Three proposed lower bounds for 6 spin-polarized electrons in a 2D trap

In the 2D continuum and in oscillator units, 6 spin-polarized electrons have H = Σ (pᵢ² + rᵢ²)/2 + Σ 3/(4rᵢⱼ), with 15 pairs. E is the lowest energy.
Test these claims.
(a) Use 1/r ≥ 3/(2·2.5) − r²/(2·2.5³). Each electron's 5 partners reduce its spring constant by 3.75/2.5³, and the terms rᵢ·rⱼ average to zero, so E ≥ 14·√(1 − 3.75/2.5³) + 16.875/2.5.
(b) Keep 0.7 of the trap with the kinetic energy, which scales the energy without repulsion, 14, and 0.3 with the repulsion, for a classical minimum: E ≥ 14·√0.7 + 0.3^(1/3)·16.875/4.5^(1/3).
(c) The ground state without repulsion, at 14, has a mean rᵢⱼ² of 5.2. By Jensen's inequality E ≥ 14 + 11.25/√5.2.

Final and intermediate bounds are rounded outwards (lower ones down, upper ones up) unless marked otherwise, with their coefficients rounded in the safe direction. Gaps come from the printed bounds.

1. A determinant. Fill the unit oscillator's orbitals, labelled by right and left circular quanta: (0,0) (1,0) (0,1) (2,0) (1,1) (0,2) for all spins parallel. The pair distribution follows from the form factors ⟨a|e^(ik·r)|b⟩, quoted without e^(−x/2), where x = k²/2. Each mode contributes the Laguerre polynomial Lₙ(y) on the diagonal, and the squared modulus (m!/n!)y^(n−m)[Lₘ^(n−m)(y)]² between m < n quanta, with y = x/2.
The diagonal form factors sum to 6 − 4x + x²/2, whose square is 36 − 48x + 22x² − 4x³ + x⁴/4.
Exchange removes the sum of all squared moduli, 6 + 4x² − x³ + x⁴/4.
Halving the rest, Σ⟨e^(ik·rᵢⱼ)⟩ = (15 − 24x + 9x² − 3x³/2)e^(−x). By Fourier transformation, xʲe^(−x) adds to ⟨rˢ⟩ the Gaussian's value times (−s/2)(1 − s/2)…(j − 1 − s/2).
In Σ⟨1/rᵢⱼ⟩ the powers of x count as 1, 1/2, 3/4, 15/8 times √(π/2), which gives (15 − 12 + 27/4 − 45/16)·√(π/2) ≤ 8.6949.
No particle can lose a quantum, so the centre of mass is in its ground state, and the relative motion has the oscillator energy 8 + 5 = 13, half of it kinetic.

2. The upper bound. Stretching only the relative coordinates by t gives ⟨H⟩ ≤ 1 + 13/(2t²) + 13t²/2 + 6.5212/t. At t = 1.12, E ≤ 20.158.

3. A bound that holds. 1/r is convex in r², so 1/r ≥ 3/(2d) − r²/(2d³) for any d > 0, which leaves a solvable oscillator. The sum of rᵢⱼ² is the particle number times the sum of squared distances from the centre of mass, so only the relative modes soften, to a frequency Ω. Here Ω² = 1 − 4.5/d³ and the constant is 16.875/d. Filling shells, the relative modes give at least 13Ω. At and near the optimized d:
d = 2.2: Ω = √(1 − 4.5/2.2³) ≥ 0.7598 and E ≥ 1 + 13·0.7598 + 16.875/2.2 ≥ 18.547
d = 2.5: Ω = √(1 − 4.5/2.5³) ≥ 0.8438 and E ≥ 1 + 13·0.8438 + 16.875/2.5 ≥ 18.719
d = 3.1: Ω = √(1 − 4.5/3.1³) ≥ 0.9213 and E ≥ 1 + 13·0.9213 + 16.875/3.1 ≥ 18.420

4. The claims.
(a) comes to about 18.955, which the bounds here don't decide. The argument fails. Σ rᵢ·rⱼ over pairs can be as low as −Σ rᵢ²/2, which replaces 5 by 6 for the relative modes.
(b) comes to 18.555 (rounded down), and is sound. The trap is at least Σ rᵢⱼ²/12, and each of the 15 terms 0.3r²/12 + 3/(4r) is bounded by its own minimum.
(c) comes to about 18.933, which the bounds here don't decide. The argument fails. Jensen's inequality needs the mean rᵢⱼ² of the interacting state, which is free to expand.

Result: 18.719 ≤ E ≤ 20.158. Relative to the trial energy's rise above the free level, 20.158 − 14 = 6.158, the gaps are 23.4% (tangent) and 26.0% (claim (b)).